A particle in a polyiamond of 30 triangles

·· ▲A ▼B ▲C ·· ▲D ·· ·· ·· ··
·· ▼E ▲F ▼G ▲H ▼I ▲J ▼K ▲L ▼M
·· ▲N ▼O ▲P ▼Q ▲R ▼S ▲T ▼U ··
▲V ▼W ▲X ▼Y ▲Z ▼a ▲b ▼c ▲d ··

These equilateral triangles of side 1 are joined along their common edges. Bound the lowest eigenvalue λ₁ of the continuum −∇² with hard walls. Where is the particle?

Bounds are rounded outwards (lower ones down, upper ones up), and the tabulated levels μ are rounded down. Gaps come from the printed bounds.

The area is 15√3/2, so Faber–Krahn gives λ₁ ≥ 1.398. Along the three lattice directions, chord lengths ℓ are at most (5, 4, 4) in F, G, H, I and Y; (4, 4, 4) in O, P and Q; (5, 4, 3) in J, Z, a, b and c. Each chord costs at least π²/ℓ², |∇ψ|² is 2/3 of the three squared derivatives' sum, and no triangle, listed or not, has a smaller Σ1/ℓ² than the first, so λ₁ ≥ (2π²/3)(1/25 + 1/16 + 1/16) ≥ 1.085.

Crouzeix–Raviart functions are linear on each triangle and match only at edge midpoints. Their lowest level μ obeys μu = 16u − 4s, where s sums u over the other edges of an edge's two triangles. By Collatz–Wielandt, the largest s/u for any positive u on the 36 inner edges bounds μ from below:

edge | u | s | s/u ≤
AB | 8 | 12 + 14 = 26 | 3.250
AE | 12 | 8 + 35 = 43 | 3.584
BC | 14 | 8 + 40 = 48 | 3.429
CG | 40 | 14 + 57 + 73 = 144 | 3.600
DI | 38 | 74 + 63 = 137 | 3.606
EF | 35 | 12 + 57 + 57 = 126 | 3.600
FG | 57 | 40 + 35 + 57 + 73 = 205 | 3.597
FO | 57 | 35 + 57 + 41 + 70 = 203 | 3.562
GH | 73 | 40 + 57 + 74 + 92 = 263 | 3.603
HI | 74 | 38 + 73 + 92 + 63 = 266 | 3.595
HQ | 92 | 73 + 74 + 89 + 94 = 330 | 3.587
IJ | 63 | 38 + 74 + 43 + 71 = 226 | 3.588
JK | 43 | 63 + 71 + 21 = 155 | 3.605
JS | 71 | 63 + 43 + 84 + 65 = 255 | 3.592
KL | 21 | 43 + 12 + 19 = 74 | 3.524
LM | 12 | 21 + 19 = 40 | 3.334
LU | 19 | 21 + 12 + 35 = 68 | 3.579
NO | 41 | 57 + 20 + 70 = 147 | 3.586
NW | 20 | 41 + 11 + 19 = 71 | 3.550
OP | 70 | 57 + 41 + 89 + 65 = 252 | 3.600
PQ | 89 | 92 + 70 + 65 + 94 = 321 | 3.607
PY | 65 | 70 + 89 + 35 + 40 = 234 | 3.600
QR | 94 | 92 + 89 + 84 + 73 = 338 | 3.596
RS | 84 | 71 + 94 + 73 + 65 = 303 | 3.608
Ra | 73 | 94 + 84 + 43 + 41 = 262 | 3.590
ST | 65 | 71 + 84 + 35 + 42 = 232 | 3.570
TU | 35 | 19 + 65 + 42 = 126 | 3.600
Tc | 42 | 65 + 35 + 29 + 20 = 149 | 3.548
VW | 11 | 20 + 19 = 39 | 3.546
WX | 19 | 20 + 11 + 35 = 66 | 3.474
XY | 35 | 65 + 19 + 40 = 124 | 3.543
YZ | 40 | 65 + 35 + 43 = 143 | 3.575
Za | 43 | 73 + 40 + 41 = 154 | 3.582
ab | 41 | 73 + 43 + 29 = 145 | 3.537
bc | 29 | 42 + 41 + 20 = 103 | 3.552
cd | 20 | 42 + 29 = 71 | 3.550

So μ ≥ 16 − 4×101/28 = 11/7, from RS. Liu's bound 1/λ₁ ≤ 1/μ + (0.1893h)² allows for what such functions miss on triangles of side h. With h = 1 it gives λ₁ ≥ 1.487. From above, take a continuous piecewise linear ψ with these values on the lattice with h = 1/2, where dots lie on the wall:

         ·   ·   ·       ·
       ·   2   2   ·   ·   ·
     ·   2   5   5   ·   4   ·   ·   ·   ·   ·
       ·   5  10  11  11  10   7   4   2   ·
         ·  10  15  17  17  14   9   4   ·
       ·   7  14  18  19  17  13   6   ·
     ·   4   9  14  16  16  13   8   ·
   ·   2   4   7   9   9   8   6   3   ·
 ·   ·   ·   ·   ·   ·   ·   ·   ·   ·   ·

With Σψ² = 4612 and Σψψ′ = 12163 over neighbouring pairs, λ₁ ≤ 32(13836 − 12163)/(13836 + 12163) ≤ 2.060. On finer meshes, the same two methods give:

h | edges | μ | lower | upper | gap/upper | time
1/2 | 162 | 1.81409 | 1.785 | 2.051 | 13% | 10 ms
1/4 | 684 | 1.874 | 1.866 | 1.957 | 4.6% | 30 ms
1/8 | 2808 | 1.8966 | 1.894 | 1.927 | 1.7% | 80 ms
1/16 | 11376 | 1.9049 | 1.904 | 1.917 | 0.68% | 1.0 s (also bounding λ₂ to λ₅)

Given λ₂ ≥ 3.75 from the last mesh, Lehmann–Goerisch with 2081 quartic functions narrows this to 1.910455 ≤ λ₁ ≤ 1.910506.

From the largest down, the probabilities in the best trial state, and in brackets those of the Crouzeix–Raviart eigenvector at h = 1 (both uncertified), are Q 14.2% (13.2%), R 12.6% (10.9%), P 10.0% (8.9%), S 9.1% (8.3%), H 8.6% (10.1%), a 5.4% (4.4%), J 5.1% (5.5%), O 4.9% (5.0%), Y 4.3% (3.6%), G 4.0% (5.3%), I 3.9% (5.7%), T 3.6% (3.5%) and the other 18 together 14.3% (15.6%).